Density-matrix conditions for a C₈H₈ cation with one triangle in the Pariser–Parr–Pople model

The neutral parent is C₈H₈, with the SMILES [CH2]C([CH2])=CC=C1C=C1. Its eight carbons, numbered in that order, have one π orbital each, and the eight bonds are 1–2–3, 4–5–6–7–8, 2–4 and 6–8. The Hamiltonian is H = −t Σ hᵢⱼ + U Σ nᵢ↑nᵢ↓ + Σ Vᵢⱼ(nᵢ − 1)(nⱼ − 1), where hᵢⱼ = Σσ (c†ᵢσ cⱼσ + h.c.) hops along a bond. Here t = 2.4 eV and U = 8 eV. The geometry is idealized as flat, with bonds of 1.4 Å, regular rings, radial bonds from the rings and 120° angles in the chains; 1–2–4–5, 2–4–5–6 and 4–5–6–8 are trans. The last sum has each pair of atoms once. At r Å apart, Vᵢⱼ is the screened form U/(2√(1 + 0.6117r²)) rounded to 0.01 eV, which at the shortest distances gives 2.70 eV at 1.40 Å, 1.87 eV at 2.42 Å and 1.71 eV at 2.70 Å.

We bound E₀, the lowest energy of this finite lattice model with seven π electrons and any spin, by minimizing ⟨H⟩ under conditions that every two-electron density matrix obeys. The dual solutions are verified in interval arithmetic.

Bounds are rounded outwards (lower ones down, upper ones up). Gaps, gains and their percentages come from the printed numbers.

The Hückel levels are −5.383, −4.303, −1.932, 0, 1.045, 2.400, 3.498 and 4.675 eV, so seven free electrons leave an open shell, with one in the orbital at 0 eV. The best determinant found gives E₀ ≤ −15.977 eV and a Lanczos vector of spin 1/2 over 3920 determinants gives E₀ ≤ −17.155 eV, a correlation energy of 1.178 eV.

Averaged over spin rotations, the one- and two-electron density matrices have 1108 distinct entries, which fix ⟨H⟩ and are tied by ⟨Σnᵢ⟩ = 7 and ⟨c†c(Σnᵢ − 7)⟩ = 0. Condition D asks for ⟨A†A⟩ ≥ 0 for every combination A of products cc, which gives blocks of 36 singlet and 28 triplet pairs. Alone, it lets all 21 electron pairs take the ground state of two electrons with the one-body terms divided by 6, after the products of charges are expanded. That energy is at least −4.5328 eV for a singlet and −4.5318 eV for a triplet, so E₀ ≥ 49.05 + 21×(−4.5328) = −46.1388 eV. This puts 3.83 electrons in one orbital.

Q does the same for c†c†, and G for c†c less a constant, with 64 charge and 64 spin operators. T1 and T2 ask for ⟨A†A + AA†⟩ ≥ 0 with A made of ccc or of c†cc, in which three-electron terms cancel. Here their terms lie on at most two atoms or on one of the 8 connected triples.

conditions | largest block | seconds | E₀ ≥ | gap/correlation energy
DQ | 36 | 1.4 | −18.710 | 132%
DG | 64 | 3.1 | −17.608 | 38%
DQG | 64 | 3.7 | −17.482 | 28%
DQG + T1 | 72 | 4.8 | −17.335 | 15%
DQG + T2 terms within a bond | 64 | 3.8 | −17.481 | 28%
DQG + T2 terms on any two atoms | 176 | 6.5 | −17.363 | 18%
DQG + T1 + T2 | 224 | 12 | −17.254 | 8.4%
DQG at Sᶻ = ½, without the spin average | 127 | 42 | −17.352 | 17%

The optima found violate the missing conditions by these lowest eigenvalues, for A with a unit vector of coefficients over distinct products of spin orbitals.

optimum | Q (singlet, triplet) | G (charge, spin) | T1 (spin ½, 3/2) | T2 (spin ½, 3/2)
D | −2.5, −2.5 | −8.7, −9.6 | −2.5, −0.77 | −5.9, −5.9
DQ | imposed | −0.41, −0.15 | −0.15, −0.060 | −0.34, −0.13
DG | −0.033, −0.0032 | imposed | −0.033, −0.020 | −0.046, −0.020
DQG | imposed | imposed | −0.010, −0.018 | −0.019, −0.019
DQG + T1 | imposed | imposed | imposed | −0.019, −0.011

A most violated T2 operator at the DQG optimum has 16%, 81% and 3% of its weight on one, two and three atoms. Of the 0.228 eV that T1 and T2 gain together, T1 alone brings 64% and T2 within bonds 0.4%. Taking one block out of DQG lowers its unrounded bound (in eV) by 0.908 for G's charge block, 0.462 for G's spin block, 0.299 for D's singlets, 0.124 for Q's singlets and 0.008 for D's triplets, and by under 0.001 for Q's triplets. Some of the uncertified optimal moments compare with the trial state's as follows.

moment | DQ | DQG | all five | trial state
⟨n₁⟩ | 0.915 | 0.939 | 0.951 | 0.961
⟨n₂⟩ | 0.955 | 0.977 | 0.987 | 0.993
⟨n₃⟩ | 0.917 | 0.943 | 0.956 | 0.965
⟨n₄⟩ | 0.907 | 0.874 | 0.879 | 0.874
⟨n₅⟩ | 0.980 | 1.002 | 1.004 | 1.008
⟨n₁↑n₁↓⟩ | 0.042 | 0.064 | 0.071 | 0.078
⟨n₂↑n₂↓⟩ | 0.105 | 0.158 | 0.171 | 0.177
⟨n₃↑n₃↓⟩ | 0.046 | 0.066 | 0.073 | 0.080
⟨n₄↑n₄↓⟩ | 0.068 | 0.100 | 0.109 | 0.111
⟨n₅↑n₅↓⟩ | 0.098 | 0.161 | 0.170 | 0.175
⟨h₁₂⟩ | 1.021 | 1.145 | 1.143 | 1.157
⟨h₂₃⟩ | 1.088 | 1.145 | 1.146 | 1.160
⟨h₂₄⟩ | 0.885 | 0.822 | 0.818 | 0.782
⟨h₄₅⟩ | 1.370 | 1.431 | 1.456 | 1.485
⟨h₅₆⟩ | 0.856 | 0.922 | 0.914 | 0.892
⟨S₁·S₂⟩ | −0.300 | −0.278 | −0.266 | −0.264
⟨S₂·S₃⟩ | −0.341 | −0.278 | −0.267 | −0.265
⟨S₂·S₄⟩ | −0.241 | −0.129 | −0.116 | −0.096
⟨S₄·S₅⟩ | −0.522 | −0.349 | −0.351 | −0.358
natural occupation 3 | 1.757 | 1.848 | 1.844 | 1.859
natural occupation 4 | 0.888 | 0.948 | 0.977 | 1.000
natural occupation 5 | 0.239 | 0.163 | 0.164 | 0.142

As the electron number N varies, the first three rungs give these lower bounds.

N | best determinant | trial spin | E₀ ≤ | DQ | DG | DQG | last gap/correlation energy
6 | −15.932 | 0 | −17.282 | −18.390 | −17.459 | −17.400 | 8.7%
7 | −15.977 | 1/2 | −17.155 | −18.710 | −17.608 | −17.482 | 28%
8 | −12.620 | 1 | −13.785 | −16.056 | −14.436 | −14.244 | 39%
9 | −6.113 | 1/2 | −6.909 | −9.839 | −8.486 | −7.741 | 105%
10 | 2.282 | 1 | 1.425 | −0.833 | 0.075 | 1.070 | 41%